Torsional levels of methanesulfonic acid

Let φ be the C–S–O–H dihedral angle of methanesulfonic acid (SMILES CS(=O)(=O)O). In cm⁻¹, on 2π-periodic functions,

H = −(d/dφ)F(d/dφ) + V, F = 20.8 + 0.6 cos φ,
V = 669 + 933 cos φ + 602 cos 2φ + 125 cos 3φ + 21 cos 4φ.

V was fitted to MP2/def2-TZVP energies along a relaxed scan (rms error 4 cm⁻¹), and F to the inverse reduced moment of inertia; the rounded numbers define H. Let E₀ < E₁ < … be the levels whose states are even in φ. Bound the ground level E₀ and the spacings above it, and find what they prove about the shape of methanesulfonic acid. All claims are about this model, not about experiment.

Bounds, including derived ones, the tabulated min U and any figure marked "at least", are rounded outwards (lower ones down, upper ones up). Percentages come from the printed numbers.

Between 0° and 180°, V peaks at 0° (2350.0) and 180° (234.0). The well at 110° has V = 0.63 and V″ = 1135.6, so its harmonic quantum is √(2·20.596·1135.6) = 216.28 and its harmonic ground level 108.77.

For any S(φ), Barta's inequality with exp S gives E₀ ≥ min U, where U = V − (FS′)′ − FS′². A cosine series S makes U a polynomial in cos φ, whose minimum is checked by Sturm's theorem.

S = −2.276 cos φ − 1.29 cos 2φ gives U ≈ 544.1 + 760.0 cos φ + 547.2 cos 2φ + 246.6 cos 3φ + 92.0 cos 4φ + 1.0 cos 5φ, with the minima 88.5 at 92° and 88.0 at 129°.

S = −3.1726 cos φ − 1.9654 cos 2φ − 0.254 cos 3φ − 0.1026 cos 4φ gives a U with the minima 95.71 at 69°, 95.45 at 104° and 95.46 at 136°.

S = −3.4209 cos φ − 2.2414 cos 2φ − 0.399 cos 3φ − 0.2134 cos 4φ − 0.03671 cos 5φ − 0.01796 cos 6φ gives a U with the minima 97.79 at 52°, 97.79 at 89°, 97.79 at 115° and 97.79 at 145°.

cosines in S | best min U found | distance to the upper bound 99.300300, relative to the zero-point energy 98.7 | time
1 | 0.6 | 100% | 70 ms
2 | 88.0 | 11% | 100 ms
3 | 88.4 | 11% | 100 ms
4 | 95.4 | 4.0% | 200 ms
6 | 97.7 | 1.6% | 300 ms
8 | 98.68 | 0.63% | 400 ms
12 | 99.209 | 0.093% | 1.0 s

Excited levels need another argument. Keep cos mφ for m ≤ M. Within the omitted waves H ≥ 20.2m², and only the first 4 of them couple back, so a finite matrix bounds every level from below. That floor passes E₁ only from m ≈ √(244.6/20.2) = 3.5. The upper ends are Ritz values, and the results after this table use M = 16.

M | E₀ | E₁ | time
4 | [74, 104] | [148, 257] | 7 ms
8 | [99.2995, 99.3019] | [244.545, 244.561] | 6 ms
12 | [99.300299, 99.300300] | [244.551793, 244.551795] | 9 ms
16 | [99.300299, 99.300300] | [244.551793, 244.551794] | 10 ms

In this table Barta's bound with 4 cosines is passed at M = 8. The lowest harmonic level, 108.77, is too high by at least 9.4.

With E₁ in [244.551793, 244.551794], the spacing E₁ − E₀ is 145.25 to 145.26. The same truncation works in the other sector, where the bounds are subtracted before rounding. Among sin mφ, the lowest level is 4.4423 to 4.4424 above E₀. E₀ is about 134.7 below the lowest peak, at 180°.

Gaps and ratios use the printed bounds unless stated. Intermediate decimals and uncertified values are each rounded from full precision.